Turning an unconverged T2′ solve into a rigorous bound

Example 1: the molecule C₂H₄N₂ (SMILES C=C=NN), in 6-31G

The molecule C₂H₄N₂ (SMILES C=C=NN, with its heavy atoms numbered from the left). Its nuclei are fixed at these points, in Å:
C1 −0.005 0.135 −1.886
C2 0 −0.081 −0.607
N3 −0.013 −0.48 0.545
N4 0.096 0.237 1.7
H5 −0.924 0.24 −2.434
H6 0.912 0.204 −2.444
H7 −0.331 −0.275 2.462
H8 −0.211 1.206 1.656
We keep 22 electrons in 40 localized RHF/6-31G orbitals, and freeze 8 core electrons. Filled in Hartree–Fock: 1 = σ(C1–C2), 2 = π(C1–C2), 3 = σ(C1–H5), 4 = σ(C1–H6), 5 = σ(C2–N3), 6 = π(C2–N3), 7 = sp(N3), 8 = σ(N3–N4), 9 = sp(N4), 10 = σ(N4–H7), 11 = σ(N4–H8). Empty: 12 = σ*(C1–C2), 13 = π*(C1–C2), 14 = σ*(C1–H5), 15 = σ*(C1–H6), 16 = σ*(C2–N3), 17 = π*(C2–N3), 18 = σ*(N3–N4), 19 = σ*(N4–H7), 20 = σ*(N4–H8). Outer (empty, and beyond the valence shells): 21–24 = s, px, py, pz on C1; 25–28 = s, px, py, pz on C2; 29–32 = s, px, py, pz on N3; 33–36 = s, px, py, pz on N4; 37 = s on H5; 38 = s on H6; 39 = s on H7; 40 = s on H8.

H is the Hamiltonian in these orbitals, defined by its integrals rounded to doubles, and E₀ is its lowest singlet energy, in this finite basis and not the continuum. Energies are in millihartree, measured from the Hartree–Fock energy, rounded to −186.77088 hartree. Hartree–Fock means the solution that our iterations reach, which need not be the lowest. Bounds are proved, rounding errors included, and other numbers are only computed. The bounds are rounded outwards, and the windows between them come from the printed numbers. A solve can stop short of its optimum, usually by under 0.1 millihartree, so two solves of the same program can differ slightly.

A lower bound L comes from a semidefinite program that writes H − L as a sum of squares, plus terms that vanish at this electron number and spin. The P, Q and G conditions supply the squares O†O in which O is a sum of terms a_p a_q (P), of terms a†_p a†_q (Q), or of terms a†_p a_q and a constant (G). The T2′ condition supplies (C + u)†(C + u) + (C + v)(C + v)†, whose three-body parts cancel. Here C is a sum of cubic terms a†_p a_q a_r, and u and v are sums of single annihilators. We use the doublet part of T2′, in which C has spin ½ and is a sum of terms E_pq a_r, where E_pq = a†_p↑ a_q↑ + a†_p↓ a_q↓. The dual program minimizes the energy over one- and two-electron density matrices that give the vanishing terms a zero mean and no allowed square a negative one. No real state need have these relaxed density matrices.

An upper bound comes from a trial state, for which we try two or more choices of orbitals and starting point, suggested by a rough solve with T2′, and keep the most promising. Apart from the bound, we compute the state's second-order perturbation correction, from a random sample of its terms if there are too many to sum.

A selected-CI trial state of about 500,000 determinants in localized orbitals gives E₀ ≤ −418.1, and second-order perturbation theory would lower its energy by 19.7. P, Q and G give E₀ ≥ −584.5, so the window between the bounds is 166.4 wide.

An iterative solver never satisfies the identity exactly. Any coefficients prove some bound. Subtract the Q, G and T2′ squares and the vanishing terms from H, choosing the latter so that no one-electron part is left. What remains is a constant c plus a sum over pairs of electrons of one two-electron operator K, which in an exact certificate would be the Gram matrix of the P squares. Each pair contributes at least K's lowest eigenvalue λ for its spin. A singlet of N = 22 electrons has N(N + 2)/8 = 66 singlet pairs and 3N(N − 2)/8 = 165 triplet pairs. So E₀ ≥ c + 66 λ(singlet) + 165 λ(triplet). In the tables we round c and each λ down, and work out that bound from them.

We add T2′, and solve with an augmented Lagrangian method that works on the squares' coefficients directly. It penalizes the identity's squared error, its Lagrange multipliers are the density matrices, and each step is one quasi-Newton update. We stop after various numbers of steps. The energy of the density matrices is no bound, as they aren't yet feasible or optimal.
steps | energy of the density matrices | c | λ(singlet) | λ(triplet) | E₀ ≥
20 | −461.7 | −1420.71 | −45.2 | −21.3 | −7918.5
45 | −444.3 | −566.63 | −14.7 | −4.98 | −2358.6
75 | −447.9 | −450.41 | −4.10 | −2.00 | −1051.1
115 | −446.3 | −428.69 | −5.15 | −1.09 | −948.5
165 | −441.8 | −450.68 | −7.43 | −0.779 | −1069.6
225 | −443.1 | −430.47 | −2.30 | −0.307 | −633.0
380 | −442.5 | −442.26 | −0.372 | −0.0349 | −472.6

Look at step 45, where the eigenvalues cost about 66·14.7 + 165·4.98 = 1791.9. That assumes that every pair sits in K's lowest eigenvector. Here are its three lowest for each spin, with their largest components on pairs of orbitals, and the number of pairs that the trial state has in each.
spin | eigenvalue | largest components | pairs in the trial state
singlet | −14.7 | 0.58 (17,17) − 0.38 (6,6) − 0.33 (9,9) | 0.49
singlet | −14.2 | 0.62 (13,13) − 0.47 (2,2) − 0.30 (17,17) | 0.40
singlet | −10.2 | 0.85 (9,9) + 0.24 (17,17) − 0.14 (18,18) | 0.80
triplet | −4.98 | 0.41 (17,7) + 0.35 (13,9) − 0.35 (13,6) | 0.48
triplet | −4.21 | 0.42 (12,9) − 0.40 (17,5) + 0.28 (16,6) | 0.27
triplet | −4.11 | 0.66 (13,1) − 0.53 (12,2) − 0.21 (2,1) | 0.25

One remedy bounds the remainder with P, Q and G in place of P alone. We hold that step's T2′ squares fixed, multiply their sum by a factor θ, and solve the cheaper program for the other squares. Taking θ below 1 leaves a share of H to absorb the error. For an exact certificate it would cost at most (1 − θ) times the gain of T2′ over P, Q and G.
θ | E₀ ≥ | window
1 | −733.3 | 315.2
0.995 | −689.5 | 271.4
0.99 | −653.4 | 235.3
0.95 | −539.0 | 120.9
0.9 | −500.7 | 82.6

Another remedy repairs the identity. From step 45 we stop optimizing the bound, and only minimize the identity's squared error over the coefficients of all the squares.
repair steps | c | λ(singlet) | λ(triplet) | E₀ ≥
2 | −567.55 | −11.0 | −3.15 | −1813.3
5 | −534.03 | −7.47 | −1.73 | −1312.5
10 | −455.40 | −3.05 | −0.652 | −764.3
20 | −450.55 | −0.402 | −0.0930 | −492.5
40 | −451.54 | −0.0047 | −0.0012 | −452.1
80 | −451.52 | −0.0001 | −0.0001 | −451.6

Such a direct repair can cost the bound more than it needs to. A gradual one first goes on optimizing with the density matrices held fixed, while it raises the penalty on the error in three stages of 40 steps. Here are both, from each stop. From the 30th repair step on we check the bound now and then, until the error is negligible or we reach 300 steps, and give the best.
steps | E₀ ≥, after a direct repair | after a gradual one
20 | −518.0 | −450.8
45 | −451.6 | −444.8
75 | −444.5 | −443.7
115 | −443.4 | −443.2
165 | −443.0 | −442.9
225 | −442.8 | −442.8
380 | −442.7 | −442.7
A converged solve gives E₀ ≥ −442.7, a window of 24.6.

Example 2: trans-diazene with its H1–N2–N3–H4 dihedral at 100°, in 6-31G*

The definitions and methods carry over from above, with every symbol now referring to this example.

trans-diazene (H₂N₂, SMILES [H]/N=N/[H], with its heavy atoms numbered from the left), turned about its N2–N3 bond so that the dihedral H1–N2–N3–H4 is 100° (from 180°). Its nuclei are fixed at these points, in Å:
H1 0.435 −1.139 0.549
N2 −0.18 −0.59 −0.078
N3 0.18 0.59 −0.078
H4 −0.435 1.139 0.549
We keep 12 electrons in 30 localized RHF/6-31G* orbitals, and freeze 4 core electrons. Filled in Hartree–Fock: 1 = σ(H1–N2), 2 = sp(N2), 3 = σ(N2–N3), 4 = π(N2–N3), 5 = sp(N3), 6 = σ(N3–H4). Empty: 7 = σ*(H1–N2), 8 = σ*(N2–N3), 9 = π*(N2–N3), 10 = σ*(N3–H4). Outer (empty, and beyond the valence shells): 11 = s on H1; 12–20 = s, px, py, pz, dxy, dyz, dz², dxz, dx²−y² on N2; 21–29 = s, px, py, pz, dxy, dyz, dz², dxz, dx²−y² on N3; 30 = s on H4.

Energies are in millihartree, measured from the Hartree–Fock energy, rounded to −109.87903 hartree.

A selected-CI trial state of about 1 million determinants in natural orbitals gives E₀ ≤ −358.2, and second-order perturbation theory would lower its energy by 7.8. P, Q and G give E₀ ≥ −489.0, so the window between the bounds is 130.8 wide.

A singlet of N = 12 electrons has N(N + 2)/8 = 21 singlet pairs and 3N(N − 2)/8 = 45 triplet pairs. So E₀ ≥ c + 21 λ(singlet) + 45 λ(triplet).

We add T2′, and solve with an augmented Lagrangian method that works on the squares' coefficients directly. We stop after various numbers of steps.
steps | energy of the density matrices | c | λ(singlet) | λ(triplet) | E₀ ≥
20 | −358.8 | −960.35 | −86.4 | −18.9 | −3625.3
45 | −364.0 | −465.51 | −32.0 | −3.93 | −1314.4
75 | −371.8 | −392.84 | −11.6 | −2.09 | −730.5
115 | −372.8 | −381.69 | −5.48 | −1.26 | −553.5
165 | −370.5 | −377.36 | −3.96 | −0.740 | −493.9
225 | −372.7 | −375.10 | −1.65 | −0.390 | −427.3
380 | −370.3 | −371.62 | −0.989 | −0.259 | −404.1
620 | −370.7 | −370.47 | −1.05 | −0.162 | −399.9
860 | −371.1 | −371.03 | −1.45 | −0.0612 | −404.3

Look at step 75, where the eigenvalues cost about 21·11.6 + 45·2.09 = 337.6.
spin | eigenvalue | largest components | pairs in the trial state
singlet | −11.6 | 0.60 (9,9) + 0.38 (9,7) + 0.37 (10,9) | 0.47
singlet | −4.77 | 0.54 (9,4) − 0.28 (9,2) + 0.28 (7,4) | 0.15
singlet | −4.03 | 0.47 (9,2) + 0.45 (9,1) + 0.25 (7,2) | 0.19
triplet | −2.09 | 0.48 (9,4) − 0.44 (9,2) − 0.43 (9,5) | 0.46
triplet | −1.65 | 0.63 (9,3) + 0.29 (10,3) + 0.25 (7,3) | 0.42
triplet | −1.50 | 0.45 (9,1) + 0.33 (9,2) + 0.31 (9,8) | 0.38

One remedy bounds the remainder with P, Q and G in place of P alone.
θ | E₀ ≥ | window
1 | −434.3 | 76.1
0.995 | −425.0 | 66.8
0.99 | −423.0 | 64.8
0.98 | −420.9 | 62.7
0.95 | −417.5 | 59.3

Another remedy repairs the identity. From step 75 we stop optimizing the bound, and only minimize the identity's squared error over the coefficients of all the squares.
repair steps | c | λ(singlet) | λ(triplet) | E₀ ≥
2 | −394.77 | −10.9 | −1.75 | −702.5
5 | −390.26 | −10.2 | −1.23 | −659.9
10 | −392.18 | −6.56 | −0.981 | −574.1
20 | −405.87 | −0.878 | −0.209 | −433.8
40 | −406.01 | −0.0179 | −0.0065 | −406.7
80 | −406.08 | −0.0001 | −0.0001 | −406.1

steps | E₀ ≥, after a direct repair | after a gradual one
20 | −497.4 | −379.1
45 | −438.7 | −376.3
75 | −406.1 | −374.1
115 | −384.4 | −372.7
165 | −375.3 | −371.9
225 | −371.8 | −371.3
380 | −371.0 | −371.0
620 | −370.9 | −370.8
860 | −370.9 | −370.8
A converged solve gives E₀ ≥ −370.8, a window of 12.6.

Example 3: chlorofluoromethane with its C–H5 bond stretched to 1.75 Å, in 6-31G

The definitions and methods carry over from above, with every symbol now referring to this example.

Chlorofluoromethane (CH₂ClF, SMILES FCCl), with its C–H5 bond stretched from 1.09 to 1.75 Å. Its nuclei are fixed at these points, in Å:
F 0.002 0.438 −1.481
C −0.045 −0.557 −0.569
Cl −0.007 0.122 1.073
H4 −0.985 −1.101 −0.703
H5 1.362 −1.573 −0.792
We keep 20 electrons in 28 localized RHF/6-31G orbitals, and freeze 14 core electrons. Filled in Hartree–Fock: 1 = s(F), 2 = p(F), 3 = p′(F), 4 = σ(F–C), 5 = σ(C–Cl), 6 = σ(C–H4), 7 = σ(C–H5), 8 = s(Cl), 9 = p(Cl), 10 = p′(Cl). Empty: 11 = σ*(F–C), 12 = σ*(C–Cl), 13 = σ*(C–H4), 14 = σ*(C–H5). Outer (empty, and beyond the valence shells): 15–18 = s, px, py, pz on F; 19–22 = s, px, py, pz on C; 23–26 = s, px, py, pz on Cl; 27 = s on H4; 28 = s on H5.

Energies are in millihartree, measured from the Hartree–Fock energy, rounded to −597.75207 hartree.

A selected-CI trial state of about 500,000 determinants in localized orbitals gives E₀ ≤ −301.1, and second-order perturbation theory would lower its energy by 5.6. P, Q and G give E₀ ≥ −381.5, so the window between the bounds is 80.4 wide.

A singlet of N = 20 electrons has N(N + 2)/8 = 55 singlet pairs and 3N(N − 2)/8 = 135 triplet pairs. So E₀ ≥ c + 55 λ(singlet) + 135 λ(triplet).

We add T2′, and solve with an augmented Lagrangian method that works on the squares' coefficients directly. We stop after various numbers of steps.
steps | energy of the density matrices | c | λ(singlet) | λ(triplet) | E₀ ≥
20 | −302.6 | −1030.63 | −44.2 | −13.3 | −5257.2
45 | −305.8 | −445.43 | −20.6 | −4.15 | −2138.7
75 | −307.7 | −318.96 | −7.48 | −1.19 | −891.1
115 | −310.7 | −301.62 | −2.27 | −0.945 | −554.1
165 | −310.1 | −305.84 | −1.89 | −0.413 | −465.6
225 | −309.7 | −308.76 | −1.52 | −0.244 | −425.3
380 | −309.0 | −309.39 | −0.405 | −0.0553 | −339.2

Look at step 115, where the eigenvalues cost about 55·2.27 + 135·0.945 = 252.4.
spin | eigenvalue | largest components | pairs in the trial state
singlet | −2.27 | 0.61 (14,14) − 0.43 (7,7) − 0.20 (28,14) | 0.37
singlet | −1.99 | 0.22 (28,15) − 0.22 (14,14) + 0.20 (28,25) | 0.050
singlet | −1.93 | 0.54 (8,1) − 0.34 (8,4) + 0.30 (12,1) | 0.68
triplet | −0.945 | 0.79 (27,9) + 0.37 (27,10) + 0.23 (19,9) | 0.017
triplet | −0.688 | 0.61 (14,1) − 0.38 (28,1) − 0.35 (14,4) | 0.17
triplet | −0.528 | 0.43 (27,14) − 0.34 (14,6) + 0.31 (14,13) | 0.095

One remedy bounds the remainder with P, Q and G in place of P alone.
θ | E₀ ≥ | window
1 | −328.5 | 27.4
0.995 | −312.3 | 11.2
0.99 | −311.1 | 10.0
0.95 | −312.4 | 11.3
0.9 | −315.4 | 14.3

Another remedy repairs the identity. From step 115 we stop optimizing the bound, and only minimize the identity's squared error over the coefficients of all the squares.
repair steps | c | λ(singlet) | λ(triplet) | E₀ ≥
2 | −310.92 | −1.59 | −0.346 | −445.1
5 | −309.79 | −0.811 | −0.0973 | −367.6
10 | −309.31 | −0.0775 | −0.0144 | −315.6
20 | −309.39 | −0.0011 | −0.0003 | −309.5
40 | −309.38 | −0.0001 | −0.0001 | −309.4

steps | E₀ ≥, after a direct repair | after a gradual one
20 | −349.6 | −312.2
45 | −313.9 | −310.0
75 | −310.1 | −309.5
115 | −309.4 | −309.3
165 | −309.2 | −309.1
225 | −309.1 | −309.1
380 | −309.0 | −309.0
A converged solve gives E₀ ≥ −309.0, a window of 7.9.

Example 4: methanethiol with its H3–C–S–H6 dihedral at 180°, in 6-31+G

The definitions and methods carry over from above, with every symbol now referring to this example.

Methanethiol (CH₄S, SMILES CS), turned about its C–S bond so that the dihedral H3–C–S–H6 is 180° (from 61°). Its nuclei are fixed at these points, in Å:
C 0.053 0.062 −1.155
S 0.051 −0.039 0.664
H3 1.075 0.076 −1.52
H4 −0.444 0.993 −1.409
H5 −0.496 −0.778 −1.569
H6 −1.273 −0.039 0.806
We keep 14 electrons in 32 localized RHF/6-31+G orbitals, and freeze 12 core electrons. Filled in Hartree–Fock: 1 = σ(C–S), 2 = σ(C–H3), 3 = σ(C–H4), 4 = σ(C–H5), 5 = sp(S), 6 = p(S), 7 = σ(S–H6). Empty: 8 = σ*(C–S), 9 = σ*(C–H3), 10 = σ*(C–H4), 11 = σ*(C–H5), 12 = σ*(S–H6). Outer (empty, and beyond the valence shells): 13–20 = s, s′, px, py, pz, px′, py′, pz′ on C; 21–28 = s, s′, px, py, pz, px′, py′, pz′ on S; 29 = s on H3; 30 = s on H4; 31 = s on H5; 32 = s on H6.

Energies are in millihartree, measured from the Hartree–Fock energy, rounded to −437.64603 hartree.

A selected-CI trial state of about 1 million determinants in localized orbitals gives E₀ ≤ −179.3, and second-order perturbation theory would lower its energy by 1.4. P, Q and G give E₀ ≥ −232.4, so the window between the bounds is 53.1 wide.

A singlet of N = 14 electrons has N(N + 2)/8 = 28 singlet pairs and 3N(N − 2)/8 = 63 triplet pairs. So E₀ ≥ c + 28 λ(singlet) + 63 λ(triplet).

We add T2′, and solve with an augmented Lagrangian method that works on the squares' coefficients directly. We stop after various numbers of steps.
steps | energy of the density matrices | c | λ(singlet) | λ(triplet) | E₀ ≥
20 | −185.0 | −624.17 | −39.2 | −14.9 | −2660.5
45 | −179.7 | −268.25 | −7.46 | −2.76 | −651.1
75 | −181.9 | −185.55 | −5.53 | −0.859 | −394.6
115 | −181.8 | −180.81 | −3.79 | −0.739 | −333.5
165 | −181.1 | −184.93 | −3.03 | −0.376 | −293.5
225 | −182.0 | −178.72 | −3.24 | −0.264 | −286.1
380 | −181.8 | −181.95 | −0.612 | −0.0566 | −202.7

Look at step 115, where the eigenvalues cost about 28·3.79 + 63·0.739 = 152.7.
spin | eigenvalue | largest components | pairs in the trial state
singlet | −3.79 | 0.21 (26,13) − 0.19 (32,18) − 0.19 (28,26) | 0.000
singlet | −3.33 | 0.22 (29,18) + 0.21 (22,18) − 0.20 (22,13) | 0.000
singlet | −2.68 | 0.25 (28,19) + 0.18 (29,25) − 0.17 (31,19) | 0.000
triplet | −0.739 | 0.41 (22,8) + 0.40 (14,8) + 0.23 (13,8) | 0.001
triplet | −0.604 | 0.43 (14,12) − 0.36 (20,12) + 0.31 (22,12) | 0.001
triplet | −0.541 | 0.55 (22,6) + 0.40 (32,6) + 0.31 (20,6) | 0.019

One remedy bounds the remainder with P, Q and G in place of P alone.
θ | E₀ ≥ | window
1 | −185.7 | 6.4
0.97 | −183.1 | 3.8
0.95 | −183.9 | 4.6
0.9 | −186.0 | 6.7
0.8 | −190.7 | 11.4

Another remedy repairs the identity. From step 115 we stop optimizing the bound, and only minimize the identity's squared error over the coefficients of all the squares.
repair steps | c | λ(singlet) | λ(triplet) | E₀ ≥
2 | −182.92 | −1.40 | −0.224 | −236.3
5 | −181.52 | −0.190 | −0.0464 | −189.8
10 | −181.95 | −0.0131 | −0.0046 | −182.7
20 | −181.95 | −0.0003 | −0.0001 | −182.0
40 | −181.95 | −0.0001 | −0.0001 | −182.0

steps | E₀ ≥, after a direct repair | after a gradual one
20 | −201.8 | −183.6
45 | −183.1 | −182.3
75 | −182.2 | −182.1
115 | −182.0 | −181.9
165 | −181.9 | −181.9
225 | −181.9 | −181.9
380 | −181.8 | −181.8
A converged solve gives E₀ ≥ −181.8, a window of 2.5.

Example 5: difluorosilylene, in 6-31G

The definitions and methods carry over from above, with every symbol now referring to this example.

Difluorosilylene (F₂Si, SMILES F[Si]F, with its heavy atoms numbered from the left). Its nuclei are fixed at these points, in Å:
F1 0 −1.168 0.489
Si 0 0 −0.628
F3 0 1.168 0.489
We keep 18 electrons in 24 localized RHF/6-31G orbitals, and freeze 14 core electrons. Filled in Hartree–Fock: 1 = sp(F1), 2 = p(F1), 3 = px(F1), 4 = σ(F1–Si), 5 = s(Si), 6 = σ(Si–F3), 7 = sp(F3), 8 = p(F3), 9 = px(F3). Empty: 10 = px(Si), 11 = py(Si), 12 = sp(Si). Outer (empty, and beyond the valence shells): 13–16 = s, px, py, pz on F1; 17–20 = s, px, py, pz on Si; 21–24 = s, px, py, pz on F3.

Energies are in millihartree, measured from the Hartree–Fock energy, rounded to −487.78596 hartree.

A selected-CI trial state of about 1 million determinants in localized orbitals gives E₀ ≤ −299.0, and second-order perturbation theory would lower its energy by 2.3. P, Q and G give E₀ ≥ −354.0, so the window between the bounds is 55.0 wide.

A singlet of N = 18 electrons has N(N + 2)/8 = 45 singlet pairs and 3N(N − 2)/8 = 108 triplet pairs. So E₀ ≥ c + 45 λ(singlet) + 108 λ(triplet).

We add T2′, and solve with an augmented Lagrangian method that works on the squares' coefficients directly. We stop after various numbers of steps.
steps | energy of the density matrices | c | λ(singlet) | λ(triplet) | E₀ ≥
20 | −293.7 | −878.34 | −38.4 | −14.2 | −4140.0
45 | −297.1 | −382.38 | −6.63 | −4.43 | −1159.2
75 | −308.8 | −285.60 | −5.72 | −1.65 | −721.2
115 | −304.6 | −292.34 | −5.69 | −1.34 | −693.2
165 | −302.6 | −304.90 | −2.62 | −0.645 | −492.5
225 | −303.4 | −298.32 | −1.76 | −0.347 | −415.0
380 | −303.3 | −303.02 | −0.210 | −0.0276 | −315.5

Look at step 45, where the eigenvalues cost about 45·6.63 + 108·4.43 = 776.8.
spin | eigenvalue | largest components | pairs in the trial state
singlet | −6.63 | 0.45 (9,9) + 0.43 (3,3) + 0.42 (5,5) | 0.72
singlet | −5.01 | 0.56 (10,7) − 0.43 (10,1) + 0.33 (11,10) | 0.19
singlet | −4.60 | 0.56 (10,1) + 0.35 (10,7) + 0.32 (3,1) | 0.23
triplet | −4.43 | 0.38 (16,2) − 0.37 (15,2) + 0.34 (2,1) | 0.63
triplet | −3.50 | 0.59 (3,2) − 0.56 (14,2) + 0.35 (15,3) | 1.05
triplet | −3.34 | 0.34 (24,8) + 0.34 (23,8) − 0.34 (23,7) | 0.11

One remedy bounds the remainder with P, Q and G in place of P alone.
θ | E₀ ≥ | window
1 | −430.4 | 131.4
0.995 | −390.7 | 91.7
0.99 | −370.3 | 71.3
0.97 | −344.6 | 45.6
0.95 | −332.5 | 33.5

Another remedy repairs the identity. From step 45 we stop optimizing the bound, and only minimize the identity's squared error over the coefficients of all the squares.
repair steps | c | λ(singlet) | λ(triplet) | E₀ ≥
2 | −363.84 | −3.72 | −1.56 | −699.8
5 | −310.61 | −2.07 | −0.834 | −493.9
10 | −306.12 | −0.321 | −0.145 | −336.3
20 | −307.31 | −0.0050 | −0.0026 | −307.9
40 | −307.29 | −0.0001 | −0.0001 | −307.4

steps | E₀ ≥, after a direct repair | after a gradual one
20 | −333.6 | −306.5
45 | −307.3 | −304.2
75 | −304.4 | −303.7
115 | −303.7 | −303.5
165 | −303.4 | −303.4
225 | −303.3 | −303.3
380 | −303.3 | −303.3
A converged solve gives E₀ ≥ −303.3, a window of 4.3.